Cutting a C₁₄H₁₄ hydrocarbon with one hexagon into fragments: lower bounds in the extended Hubbard model

The molecule is C₁₄H₁₄, with the SMILES C=CC=Cc1ccccc1C=CC=C. Its 14 carbons, numbered in that order, have one π orbital each, and the 14 bonds are 1–2–…–14 and 5–10. The Hamiltonian is H = −Σ tᵢⱼhᵢⱼ + U Σ nᵢ↑nᵢ↓ + V Σ (nᵢ − 1)(nⱼ − 1), where hᵢⱼ = Σσ (c†ᵢσ cⱼσ + h.c.) hops along a bond. The hopping tᵢⱼ is 1.1 on 1–2, 3–4, 11–12 and 13–14, 0.9 on 2–3, 4–5, 10–11 and 12–13, and 1 on the other bonds, with U = 3 and V = 0.5 on the bonds.

We bound E₀, the lowest energy of this finite lattice model with 14 π electrons, using interacting pieces of at most six atoms.

Bounds are rounded outwards (lower ones down, upper ones up). Gaps and percentages come from the printed numbers.

From above, the best determinant found, which breaks spin symmetry with |n↑ − n↓| up to 0.59, gives −9.522 and a matrix-product state of bond dimension 200 gives E₀ ≤ −11.039, with a hopping energy of −16.5. For a lower bound, put xᵢ = nᵢ − 1 and qᵢ = xᵢ²/2. Since Σxᵢ = 0, the on-site terms equal 3Σqᵢ. If H is cut into pieces, E₀ is at least the sum of their lowest eigenvalues, each taken over all electron numbers N and spins S (Anderson's bound).

Start with the hexagons with linking pieces. A linking piece is a bond that those rings miss, with its neighbours if that makes at most six. Each term is shared equally among those of the seven pieces that contain it. Like pieces share a row.

piece | how many | N, S | energy ≥
−1.1h₁₂ − 0.45h₂₃ − (11/30)h₃₄ + 3q₁ + 1.5q₂ + q₃ + q₄ + 0.5x₁x₂ + 0.25x₂x₃ + (1/6)x₃x₄ | 2 | 4, 0 | −2.030
−0.45(h₂₃ + h₄₅) − (11/30)h₃₄ + 1.5q₂ + q₃ + q₄ + 0.75q₅ + 0.25(x₂x₃ + x₄x₅) + (1/6)x₃x₄ | 2 | 4, 0 | −1.282
−(11/30)h₃₄ − 0.45h₄₅ − 0.5h₅₆ − (1/3)h₅,₁₀ + q₃ + q₄ + 0.75(q₅ + q₁₀) + 1.5q₆ + (1/6)(x₃x₄ + x₅x₁₀) + 0.25(x₄x₅ + x₅x₆) | 2 | 5, 1/2 | −1.410
−(1/2)(h₅₆ + h₉,₁₀) − (1/3)h₅,₁₀ − (h₆₇ + h₇₈ + h₈₉) + (3/4)(q₅ + q₁₀) + (3/2)(q₆ + q₉) + 3(q₇ + q₈) + (1/4)(x₅x₆ + x₉x₁₀) + (1/6)x₅x₁₀ + (1/2)(x₆x₇ + x₇x₈ + x₈x₉) | 1 | 6, 0 | −3.965

So E₀ ≥ −2×2.030 − 2×1.282 − 2×1.410 − 3.965 = −13.409. The pieces' ground states disagree: ⟨h₂₃⟩ is 0.50 in {1, 2, 3, 4} but 1.66 in {2, 3, 4, 5} (the symmetry-averaged trial state has 0.64), and ⟨q₅⟩ is 0.072 in {5, 9, 10, 11, 12} but 0.195 in {3, 4, 5, 6, 10} (the trial state has 0.174). Moving a little of a term to the piece where it contributes the higher energy raises the sum.

The next table tunes the shares, then adds a free-electron piece that spans the whole graph (its minimum is −Σ|one-electron levels|), and then lets overlapping pieces trade terms Sᵢ·Sⱼ, xᵢxⱼ and longer hops that cancel in the sum. A piece that lies inside a larger one is dropped.

pieces | how many | atoms in each | equal | tuned | free piece | trades | gap/hopping energy | seconds
bonds | 14 | 2 | −21.94 | −21.87 | −15.86 | −15.86 | 29% | 1.4
stars (an atom and its neighbours) | 12 | 3–4 | −13.91 | −12.40 | −12.40 | −12.39 | 8.2% | 1.7
connected triples | 16 | 3 | −14.69 | −13.13 | −12.81 | −12.77 | 10% | 1.9
hexagons with linking pieces | 7 | 4–6 | −13.41 | −11.80 | −11.80 | −11.57 | 3.2% | 8.3
connected sets of four | 21 | 4 | −14.76 | −12.18 | −12.18 | −11.71 | 4.1% | 8.0
bonds with all their neighbours | 12 | 4–6 | −13.89 | −12.10 | −12.10 | −11.57 | 3.2% | 13

For the hexagons with linking pieces, the three steps remove 68%, 0% and 10% of the equal shares' gap.

Here is a whole certificate on the hexagons with linking pieces, with the shares from the column “trades” rounded. Copies are images under the twofold symmetry of H. A piece's slack is its mean in the symmetry-averaged trial state less its bound.

piece | copies | N, S | energy ≥ | slack
−1.07h₁₂ − 0.55h₂₃ − 0.29h₃₄ + 3q₁ + 3.04q₂ + 1.2q₃ + 0.06q₄ + 0.5(x₁x₂ + x₂x₃) + 0.03x₂x₄ − 0.26x₃x₄ + 0.19S₂·S₃ + 0.25S₂·S₄ − 0.32S₃·S₄ | 2 | 4, 1 | −1.524 | 0.016
−0.32h₂₃ − 0.1h₂₅ − 0.67h₃₄ − 0.44h₄₅ − 0.04q₂ + 1.92q₃ + 2.1q₄ + 0.05q₅ − 0.03x₂x₄ + 0.74x₃x₄ − 0.29x₃x₅ − 0.16x₄x₅ − 0.19S₂·S₃ − 0.25S₂·S₄ + 0.32S₃·S₄ + 0.1S₃·S₅ − 0.06S₄·S₅ | 2 | 4, 0 | −1.244 | 0.026
−0.15h₃₄ − 0.05(h₃₆ + h₃,₁₀) − 0.39h₄₅ − 0.42h₅₆ − 0.37h₅,₁₀ − 0.12q₃ + 0.84q₄ + 2.73q₅ + 0.24q₆ + 0.16q₁₀ + 0.02x₃x₄ + 0.29x₃x₅ + 0.66x₄x₅ + 0.28x₅x₆ + 0.33x₅x₁₀ − 0.06x₆x₁₀ − 0.1S₃·S₅ + 0.06S₄·S₅ + 0.07S₅·S₆ + 0.11S₅·S₁₀ + 0.16S₆·S₁₀ | 2 | 4, 0 or 6, 0 | −0.986 | 0.123
−0.4(h₅₆ + h₉,₁₀) − 0.03(h₅₈ + h₇,₁₀) − 0.96(h₆₇ + h₈₉) + 0.01h₆₉ − h₇₈ + 0.06(q₅ + q₁₀) + 2.76(q₆ + q₉) + 3(q₇ + q₈) + 0.22(x₅x₆ + x₉x₁₀) + 0.06(x₅x₉ + x₆x₁₀) − 0.16x₅x₁₀ + 0.5(x₆x₇ + x₇x₈ + x₈x₉) − 0.07(S₅·S₆ + S₉·S₁₀) − 0.16(S₅·S₉ + S₆·S₁₀) − 0.22S₅·S₁₀ | 1 | 6, 0 | −2.825 | 0.060
−0.03(h₁₂ + h₂₃ + h₁₂,₁₃ + h₁₃,₁₄) + 0.1(h₂₅ + h₁₀,₁₃) + 0.01(h₃₄ + h₁₁,₁₂) + 0.05(h₃₆ + h₃,₁₀ + h₅,₁₂ + h₉,₁₂) − 0.07(h₄₅ + h₁₀,₁₁) − 0.18(h₅₆ + h₉,₁₀) + 0.03(h₅₈ + h₇,₁₀) − 0.26h₅,₁₀ − 0.04(h₆₇ + h₈₉) − 0.01h₆₉ | 1 | free | −1.294 | 0.197

So E₀ ≥ −2×1.524 − 2×1.244 − 2×0.986 − 2.825 − 1.294 = −11.627. The slacks of all copies add up to 0.587, which is this certificate's gap up to rounding, and 42% of that lies in the piece on {3, 4, 5, 6, 10} and its image. The best entry in the table of all the cuts gives −11.57 ≤ E₀ ≤ −11.039.